A moment bootstrap for the ionic Hubbard model on the dice lattice at n = 1

Spin-½ electrons move on an infinite two-dimensional lattice with sites A, B and C in each cell. Each cell's bonds, with the far end's cell offset in brackets, are A–B, B–A(1,0), C–A(1,0), B–A(0,1), C–A(0,1), C–A(1,1). Coordination numbers are 6 for A, and 3 for B and C.

  H = −Σ_bonds t T_ij + Σ_sites [(U/2) q_i² + ε q_i],

with T_ij = Σ_σ (c†_iσ c_jσ + h.c.) and q_i = n_i − 1. Here t = 1 and U = 4; ε = −2 on A; ε = 2 on B and C. There is n = 1 electron per site, and e is the ground-state energy per site. Which families of operators raise the lower bound on e most?

Bounds on e are rounded outwards (lower ones down, upper ones up). Gaps and percentages come from the rounded bounds.

For any operators O_a, the matrix ⟨O_a† O_b⟩ is positive semidefinite. The expectation values (moments) of a ground state averaged over the symmetries of H obey this. So the least energy of all symmetric moments that do, and that have the given density, is a lower bound, which a sum of squares certifies. Sites are named by position, so B10 is site B of cell (1,0). The equations of motion
  [c↑(A11), H] = −[c↑(C00) + c↑(B01) + c↑(C01) + c↑(B10) + c↑(C10) + c↑(B11)] − 2 c↑(A11) + 4(n↓(A11) − ½) c↑(A11),
  [c↑(B00), H] = −[c↑(A00) + c↑(A01) + c↑(A10)] + 2 c↑(B00) + 4(n↓(B00) − ½) c↑(B00)
suggest which O to try.

Positive density matrices on single bonds, kept throughout, give e ≥ −3.1351. At that optimum the amplitudes g = ⟨c†_i↑ c_j↑⟩ around site A have Σg² = 6 × 0.4743² ≈ 1.350, above Pauli's limit ⟨n↑⟩(1 − ⟨n↑⟩) = 0.542 × 0.458 ≈ 0.248. Operators are taken from windows: those of radius 0 to 2, counted in bonds, around the sites A00 B00 hold 2, 9 and 20 sites. Taking as O every c_i and c†_i in the largest window gives −1.5303. That optimum has Σg² = 6 × 0.192² ≈ 0.221. The site is empty, spin up, spin down or doubly occupied with probabilities 0.001, 0.4335, 0.4335 and 0.132, for which Cauchy–Schwarz allows 0.4335(√0.001 + √0.132)² ≈ 0.068, so no state has these moments. Adding b_iσ = (2n_i,−σ − 1)c_iσ gives −1.2755. With windows of radius 0, 1 and 2 this bound is −3.1351, −1.3449 and −1.2755.

Upper bounds come from trial states. Uncorrelated sites, filled at random so as to minimize just the on-site terms, have energy 0. A Hartree–Fock state (local spins up to 0.31, a net spin of 0.17 per site) gives e ≤ −1.0694. Separate strips holding 5/6 of the bonds, in matrix-product states of bond dimension 50, give e ≤ −0.9977. A gap is the distance from a lower bound to −1.0694, relative to the energy 1.0694 gained over the uncorrelated sites.

Each round now tries every remaining family and keeps the best. One-site operators fill the window of radius 2, and the others that of radius 1, which has 10 bonds. Here a pair i, j is a bond; l is two bonds from i; S is the spin. Adjoints and all spin components are included. The 4-site ρ is the density matrix of the sites B00 C00 A01 A10. A ground state also has ⟨[H, O]⟩ = 0, which is tried for number-conserving O of low degree whose equation needs no new moments. Each entry is the rise of the rounded lower bound, in percent of the distance 0.2061 from −1.2755 to the upper bound, and 0 stands for anything under 0.05.
family | new moments at first | round 1 | round 2 | round 3 | round 4 | round 5 | round 6
{n_i, n_i², S_i, c†_i c_j} | 158 | 0 | 0 | 0 | 0 | 0 | 0
{c_i c_i, c_i c_j} | 54 | 0 | 0 | 0 | 0 | 0 | 0
q_i c_j | 114 | 6.1 | 0.8 | 0.8 | 0.7 | kept | kept
S_i c_j | 134 | 34.7 | kept | kept | kept | kept | kept
c†_i c_j c_j | 114 | 1.6 | 0.4 | 0.1 | 0.3 | 0.4 | 3.1
q_i q_j | 14 | 0 | 0 | 0 | 0 | 0 | 0
S_i b_j | 134 | 4.2 | 1.4 | kept | kept | kept | kept
q_i b_j | 114 | 2.4 | 0.3 | 0.3 | 0.4 | 0.6 | 0.5
q_i c_l | 240 | 2.4 | 0.4 | 0.4 | 0.4 | 0.4 | 0.4
4-site ρ | 288 | 10.1 | 1.2 | 1.7 | kept | kept | kept
⟨[H, O]⟩ = 0 | 0 | 2.3 | 0.5 | 0.5 | 0.6 | 0.8 | kept
Once ⟨[H, O]⟩ = 0 is in, the gain from c†_i c_j c_j grows from 0.4% to 3.1%. Most of what 4-site ρ offered in round 1 is also supplied by S_i c_j. Most of what q_i c_j offered in round 1 is also supplied by S_i c_j.

In the ladder each row adds to those above it. The last columns are some uncertified means at one optimum. Sums and limits use their unrounded values.
added | moments | largest matrix | seconds for this solve alone | lower bound | gap | q_i² on A | q_i on A | q_i² on B and C | T_ij | S_i·S_j | Σg² | its Cauchy–Schwarz limit
bonds only | 14 | 4 | <0.1 | −3.1351 | 193% | 0.392 | 0.083 | 0.382 | 1.897 | −0.444 | 1.350 | 0.236
c_i | 29 | 20 | <0.1 | −1.5303 | 43% | 0.133 | 0.131 | 0.068 | 0.767 | −0.650 | 0.221 | 0.068
b_i | 65 | 40 | <0.1 | −1.2755 | 19% | 0.463 | 0.365 | 0.226 | 0.699 | −0.261 | 0.183 | 0.201
S_i c_j | 199 | 60 | 0.2 | −1.2040 | 13% | 0.476 | 0.383 | 0.258 | 0.677 | −0.094 | 0.172 | 0.199
S_i b_j | 399 | 80 | 0.7 | −1.2012 | 12% | 0.482 | 0.383 | 0.259 | 0.678 | −0.095 | 0.172 | 0.201
4-site ρ | 647 | 80 | 2 | −1.1976 | 12% | 0.488 | 0.389 | 0.264 | 0.678 | −0.086 | 0.172 | 0.200
q_i c_j | 816 | 100 | 3 | −1.1962 | 12% | 0.489 | 0.388 | 0.264 | 0.678 | −0.084 | 0.173 | 0.201
⟨[H, O]⟩ = 0 | 816 | 100 | 3 | −1.1946 | 12% | 0.501 | 0.407 | 0.273 | 0.675 | −0.081 | 0.171 | 0.198
c†_i c_j c_j | 1021 | 120 | 4 | −1.1883 | 11% | 0.510 | 0.413 | 0.280 | 0.676 | −0.079 | 0.171 | 0.198
all the others at once | 2018 | 176 | 12 | −1.1875 | 11% | 0.510 | 0.413 | 0.281 | 0.675 | −0.080 | 0.171 | 0.198
A spin with six neighbours has Σ_j S_i·S_j ≥ −2. In the row 'b_i', site A holds a spin with probability 0.537, which allows −1.074, yet the sum is −1.564. The later rows respect this to 0.01 at that site.

From the bound −1.1883 after round 6, leaving out c_i costs 0.1125; b_i costs 0.0802; S_i c_j costs 0.0356; q_i c_j costs 0.0072; ⟨[H, O]⟩ = 0 costs 0.0071; c†_i c_j c_j costs 0.0063; 4-site ρ costs 0.0027; S_i b_j costs 0.0021.

The gap 0.1181 of the best bound splits among the terms of H by the difference of their uncertified means:
term | coefficient per site | mean in the bound | in the best trial state | part of the gap
q_i² on A | 2/3 | 0.5104 | 0.5861 | 0.050
q_i on A | −2/3 | 0.4134 | 0.4754 | −0.041
q_i² on B and C | 4/3 | 0.2806 | 0.3385 | 0.077
q_i on B and C | 4/3 | −0.2067 | −0.2377 | −0.041
T_ij | −2 | 0.6753 | 0.6388 | 0.073

Result: −1.1875 ≤ e ≤ −1.0694, a gap of 11%.